Density-matrix bounds for H₃PO and BeNH at infinite separation

A is phosphine oxide (H₃PO). The model geometry is C3v, with these bond lengths in Å: P–O 1.49; each P–H 1.42. Angle: H1–P–H2 100°. H_A is its Coulomb Hamiltonian in the natural orbitals of a ¹A′ CASSCF(6,6)/cc-pVDZ solution (Cs labels), with 10 inner orbitals (8 a′, 2 a″) kept full. It is counted from the determinant with occupations |222000⟩, at −417.3213 hartree.
1 (a′): σ(P–H); H 1s 40%, P 3s 36%
2 (a′): σ(P–H1); H1 1s 39%, P 3p 35%
3 (a″): σ(P–H2, P–H3); H2/H3 1s 59%, P 3p 35%
4 (a′): σ*(P–H); H 1s 56%, P 3s 33%
5 (a′): σ*(P–H1); P 3p 43%, H1 1s 26%, non-valence 13%
6 (a″): σ*(P–H2, P–H3); P 3p 43%, H2/H3 1s 39%, non-valence 13%

B is BeNH. The model geometry is linear, with these bond lengths in Å: Be–N 1.36; N–H 1.00. H_B is its Coulomb Hamiltonian in the natural orbitals of a ¹A₁ CASSCF(2,3)/cc-pVTZ solution (C2v labels), with 5 inner orbitals (3 a₁, 1 b₁, 1 b₂) kept full. It is counted from the determinant with occupations |200⟩, at −69.5773 hartree.
7 (a₁): σ(N–H); N 2p 50%, H 1s 37%
8 (a₁): σ*(N–H); H 1s 59%, N 2p 24%
9 (a₁): outer σ

E is the lowest energy, in millihartree (mEh), of H = H_A + H_B with 8 electrons, in any spin and shared in any way between these fixed orbitals. This finite model is defined by its integrals in double precision, and its lower bounds say nothing about the continuum. Does a lower bound for the whole equal the sum of those for the parts?

Energy bounds are rounded outwards (lower ones down, upper ones up). The gaps and percentages that follow come from the printed numbers.

⟨H⟩ is linear in the one- and two-electron density matrices (the moments), so its minimum under conditions that every state obeys is a lower bound, here certified in interval arithmetic. The minimizing moments are called the optimum. With annihilators a, occupations n = a†a and their total N, ⟨Y†Y⟩ ≥ 0 for any linear combination Y of monomials aa (D), a†a† (Q) or a†a (G). For aaa (T1) or a†aa (T2), the three-electron terms cancel in ⟨Y†Y + YY†⟩ ≥ 0. T2′ is ⟨Y†Y + CC†⟩ ≥ 0, where C is of type a†aa and Y adds single annihilators to it.

With 6 electrons, A's lowest singlet has the leading weights |222000⟩ 0.971, |112110⟩ 0.0044, |121101⟩ 0.0044, |202020⟩ 0.0030. With 2 electrons, B's lowest singlet has the leading weights |200⟩ 0.990, |020⟩ 0.0080, |002⟩ 0.0016. H conserves N_A, the number of electrons on A, so each part can be bounded alone at each charge, by DQG from below and full CI from above.
N_A | charges | spins of the trial states | E_A in | E_B in | sum in
4 | H₃PO²⁺ + BeNH²⁻ | 1, 0 | [1343.4, 1351.6] | [2387.7, 2387.8] | [3731.1, 3739.4]
5 | H₃PO⁺ + BeNH⁻ | 1/2, 1/2 | [481.3, 495.9] | [817.9, 818.7] | [1299.2, 1314.6]
6 | H₃PO + BeNH | 0, 0 | [−49.188, −45.066] | [−22.810, −22.809] | [−71.998, −67.875]
7 | H₃PO⁻ + BeNH⁺ | 1/2, 1/2 | [395.3, 408.6] | [674.3, 674.4] | [1069.6, 1083.0]
8 | H₃PO²⁻ + BeNH²⁺ | 0, 0 | [1247.8, 1249.7] | [2143.9, 2144.0] | [3391.7, 3393.7]
By the same method, the other splits lie above 7731. So −71.998 ≤ E ≤ −67.875, and this model's lowest split is H₃PO + BeNH. T1 and T2′ on each part raise the lower bound to −67.895. The trial energy of H₃PO⁻ + BeNH⁺ is 1150.875 mEh higher. This transfer energy is not the real species', since the orbitals were optimized for H₃PO + BeNH, and favour those charges. The correlation energy, −E, is thus 67.875 mEh.

Now bound all 9 orbitals together, with spin-averaged moments and only ⟨X(N − 8)⟩ = 0 for X = 1 or a†a. The integer cuts are ⟨(N_A − j)(N_A − j − 1)⟩ ≥ 0 for whole j, which hold since no integer lies between j and j + 1. Gaps are to the numerically exact trial energy, −67.875. The last four columns are rounded, uncertified moments of each optimum.
conditions | E ≥ | gap over correlation energy | seconds | ⟨N_A⟩ | its variance | ⟨H_A⟩ | ⟨H_B⟩
DQ | −133.8 | 97% | 0.2 | 5.999 | 0.041 | −100.5 | −33.2
DQG | −72.02 | 6.1% | 0.3 | 6.000 | 0.000 | −49.2 | −22.8
DQG+T1 | −68.291 | 0.61% | 0.6 | 6.000 | 0.000 | −45.5 | −22.8
DQG, plus T1 and T2′ on each part | −67.905 | 0.044% | 1.2 | 6.000 | 0.000 | −45.1 | −22.8
DQG+T1+T2′ | −67.894 | 0.028% | 5.2 | 6.000 | 0.000 | −45.1 | −22.8
DQG and integer cuts | −72.01 | 6.1% | 0.3 | 6.000 | 0.000 | −49.2 | −22.8
DQG+T1+T2′ and integer cuts | −67.894 | 0.028% | 4.8 | 6.000 | 0.000 | −45.1 | −22.8

DQG on the whole is 0.022 mEh (0.032% of the correlation energy) below DQG on the parts. Its occupations are 1.98, 1.98, 1.98, 0.03, 0.02, 0.02, 1.98, 0.02, 0.00, against 1.99, 1.98, 1.98, 0.03, 0.02, 0.02, 1.98, 0.02, 0.00 in Ψ, the product of the two trial states, each averaged over its spin.

The DQ optimum violates G within one part, for example on orbital 2 [A: σ(P–H1)]. For Y = a†₂↑a₂↓, Y†Y = (1−n₂↑)n₂↓ = n₂↓ − n₂↑n₂↓ has the mean 0.004 in Ψ, but −0.020 in that optimum. Adding this inequality gives E ≥ −131.8, closing 3.0% of the gap.

The DQG optimum violates T1 within one part, for example on orbitals 1 [A: σ(P–H)], 2 [A: σ(P–H1)], 4 [A: σ*(P–H)], 5 [A: σ*(P–H1)] and 6 [A: σ*(P–H2, P–H3)]. Take Y₁ = a₆↑a₄↑a₂↓ and Y₂ = a₆↑a₅↑a₁↓ (braces are anticommutators).
rounded mean of | Ψ | DQG
{Y₁†, Y₁} = n₂↓n₄↑n₆↑ + (1−n₂↓)(1−n₄↑)(1−n₆↑) = 1 − n₂↓ − n₄↑ − n₆↑ + n₂↓n₄↑ + n₂↓n₆↑ + n₄↑n₆↑ | 0.0051 | 0.0044
{Y₂†, Y₂} = n₁↓n₅↑n₆↑ + (1−n₁↓)(1−n₅↑)(1−n₆↑) | 0.0032 | 0.0007
{Y₁†, Y₂} = [n₆↑ + (1−n₆↑)]a†₂↓a†₄↑a₅↑a₁↓ = a†₂↓a†₄↑a₅↑a₁↓ | 0.0032 | 0.0031
In the last column the cross term's size exceeds the Cauchy–Schwarz limit √(0.0044×0.0007) = 0.0018. For Y = Y₁ − 2Y₂, ⟨Y†Y + YY†⟩ = 0.0044 + 4×0.0007 − 4×0.0031 = −0.0052, against 0.0051 in Ψ. Adding this 2×2 block gives E ≥ −71.90, closing 2.9% of the gap.

The DQG optimum violates T2 within one part, for example on orbitals 1 [A: σ(P–H)], 4 [A: σ*(P–H)] and 5 [A: σ*(P–H1)]. Take Y₁ = a†₁↓a₄↑a₁↑ and Y₂ = a†₅↓a₅↑a₄↑.
rounded mean of | Ψ | DQG
{Y₁†, Y₁} = n₁↑(1−n₁↓)n₄↑ + (1−n₁↑)n₁↓(1−n₄↑) = n₁↓ − n₁↑n₁↓ + n₁↑n₄↑ − n₁↓n₄↑ | 0.0037 | 0.0004
{Y₂†, Y₂} = n₄↑n₅↑(1−n₅↓) + (1−n₄↑)(1−n₅↑)n₅↓ | 0.0011 | 0.0003
{Y₁†, Y₂} = −[n₄↑ + (1−n₄↑)]a†₁↑a†₅↓a₅↑a₁↓ = −a†₁↑a†₅↓a₅↑a₁↓ | −0.0004 | −0.0013
In the last column the cross term's size exceeds the Cauchy–Schwarz limit √(0.0004×0.0003) = 0.0003. For Y = Y₁ + Y₂, ⟨Y†Y + YY†⟩ = 0.0004 + 0.0003 − 2×0.0013 = −0.0019, against 0.0040 in Ψ. Adding this 2×2 block gives E ≥ −71.96, closing 1.4% of the gap. Some other tries are left out.